Casimir bounds for V₁₄ as a ring of 7 with a dangling site on each vertex

All 14 sites are V⁴⁺ (s = 1/2). H = Σ J Sᵢ·Sⱼ over 14 bonds (model values, cm⁻¹):
J = 60 on 1–2, 1–7, 2–3, 3–4, 4–5, 5–6, 6–7
J = 20 on 1–8, 2–9, 3–10, 4–11, 5–12, 6–13, 7–14
Bound E₀, the lowest of its 16,384 energies, by splitting H into solvable pieces.

Bounds are rounded outwards (lower ones down, upper ones up). Gaps, the slack and its shares come from the printed numbers.

If H is a sum of pieces, E₀ is at least the sum of their lowest eigenvalues. S(A) sums the spins on the sites A, so S(A)² = Σ s(s+1) + 2Σ Sᵢ·Sⱼ. Two such spins of sizes a and b, coupled to c (written a ⊗ b → c), have S(A)·S(B) = [c(c+1) − a(a+1) − b(b+1)]/2. Images are under the 14 symmetries generated by (2 7)(3 6)(4 5)(9 14)(10 13)(11 12) and (1 2 3 4 5 6 7)(8 9 10 11 12 13 14).

Minimizing each bond, E₀ ≥ −7×60×(1/2)×(1/2 + 1) − 7×20×(1/2)×(1/2 + 1) = −420. That would need S₁·S(2,7,8) = −3×0.75 = −2.25, below its minimum −1.25.

A star is a site with some of its neighbours. A linear program shares the couplings among stars:
  20 S₁·S(2,7,8) ≥ −20×(1/2)×(3/2 + 1) = −25 [7 images]
  10 S₁·S(2,7) ≥ −10×(1/2)×(1 + 1) = −10; likewise S₂·S(1,3), S₃·S(2,4), S₄·S(3,5), S₅·S(4,6), S₆·S(5,7) and S₇·S(1,6)
Pairs in several pieces get their full J: 2×20 + 2×10 = 60 on 1–2 (and pairs equivalent by symmetry). So E₀ ≥ −7×25 − 7×10 = −245.

Any state's mean energy bounds E₀ from above. A collinear state with 2, 4, 6, 7, 8, 10, 12 down frustrates 6–7 and gives −6×15 − 7×5 + 15 = −110. In a coupled state Sᵢ acts as gᵢS(A) (projection theorem), with g = 1 at first. Joining A to B adds the energy K times the product S(A)·S(B), where K = Σ J gᵢgⱼ over the bonds between them:
  Align S(1,14) to 1: g = 1/2.
  Align S(2,10) to 1: g = 1/2.
  Align S(5,11) to 1: g = 1/2.
  S₄ with S(5,11), 1/2 ⊗ 1 → 1/2: product (0.75 − 0.75 − 2)/2 = −1, K = 60×(1/2) + 20×(1/2) = 40, energy −40; g scales by (0.75 − 1)/0.75 = −1/3 and 4/3.
  S(4,5,11) with S₁₃, 1/2 ⊗ 1/2 → 1: product (2 − 0.75 − 0.75)/2 = 0.25, K = 0, energy 0; g scales by 1/2 and 1/2.
  S(4,5,11,13) with S₁₂, 1 ⊗ 1/2 → 1/2: product (0.75 − 2 − 0.75)/2 = −1, K = 20×(1/3) = 20/3, energy −20/3; g scales by (2 − 1)/0.75 = 4/3 and −1/3.
  S(2,10) with S₃, 1 ⊗ 1/2 → 1/2: product (0.75 − 2 − 0.75)/2 = −1, K = 60×(1/2) + 20×(1/2) = 40, energy −40; g scales by (2 − 1)/0.75 = 4/3 and −1/3.
  S(4,5,11,12,13) with S₇, 1/2 ⊗ 1/2 → 1: product (2 − 0.75 − 0.75)/2 = 0.25, K = 0, energy 0; g scales by 1/2 and 1/2.
  S(4,5,7,11,12,13) with S₆, 1 ⊗ 1/2 → 1/2: product (0.75 − 2 − 0.75)/2 = −1, K = 60×(2/9) + 60×(1/2) + 20×(1/3) = 50, energy −50; g scales by (2 − 1)/0.75 = 4/3 and −1/3.
  S(1,14) with S(4,5,6,7,11,12,13), 1 ⊗ 1/2 → 1/2: product (0.75 − 2 − 0.75)/2 = −1, K = 60×(1/2)×(2/3) + 20×(1/2)×(2/3) = 80/3, energy −80/3; g scales by (2 − 1)/0.75 = 4/3 and −1/3.
  S(1,4,5,6,7,11,12,13,14) with S₉, 1/2 ⊗ 1/2 → 1: product (2 − 0.75 − 0.75)/2 = 0.25, K = 0, energy 0; g scales by 1/2 and 1/2.
  S(1,4,5,6,7,9,11,12,13,14) with S₈, 1 ⊗ 1/2 → 1/2: product (0.75 − 2 − 0.75)/2 = −1, K = 20×(1/3) = 20/3, energy −20/3; g scales by (2 − 1)/0.75 = 4/3 and −1/3.
  S(1,4…9,11,12,13,14) with S(2,3,10), 1/2 ⊗ 1/2 → 0: product (0 − 0.75 − 0.75)/2 = −0.75, K = 60×(4/9)×(2/3) + 60×(−1/3)×(8/243) + 20×(2/3)×(2/3) = 6320/243, energy −1580/81.
So E₀ ≤ −2×40 − 2×20/3 − 50 − 80/3 − 1580/81 = −15350/81, with S = 0.

method | certified E₀ | relative gap to −211.02
14 bonds | ≥ −420.00 | 99.0%
+ 28 stars | ≥ −245.00 | 16%
+ mixtures of S(A)², S(B)², S(A)·S(B) on pairs, ≤ 6 connected sites, stars or bicliques (<0.1 s) | ≥ −245.00 | 16%
SDP, ⟨O†O⟩ ≥ 0 for O linear in the spins (10 moments, <0.1 s) | ≥ −388.81 | 84%
SDP, O quadratic (250 moments, 0.2 s) | ≥ −215.30 | 2.0%
collinear | ≤ −110.00 | 48%
coupled | ≤ −189.50 | 10%
diagonalization (blocks ≤ 1001, 0.8 s) | −211.03 to −211.02 | 0

Uncertified ⟨Sᵢ·Sⱼ⟩, averaged over images, in the ground state (coupled state in brackets): −0.374 (−0.324) on 1–2, −0.385 (−0.381) on 1–8. The last split's slack, −211.02 + 245 = 33.98, divides among its pieces by how far their means in that state (from unrounded correlations) exceed their minima:
piece | mean | minimum | share with images
10 S₁·S(2,7) | −7.48 | −10 | 52%
20 S₁·S(2,7,8) | −22.67 | −25 | 48%

Diagonalization finds S = 0 for the ground state. It puts other total spins, led by 1, above −206.78, so at least 4.24 cm⁻¹ higher.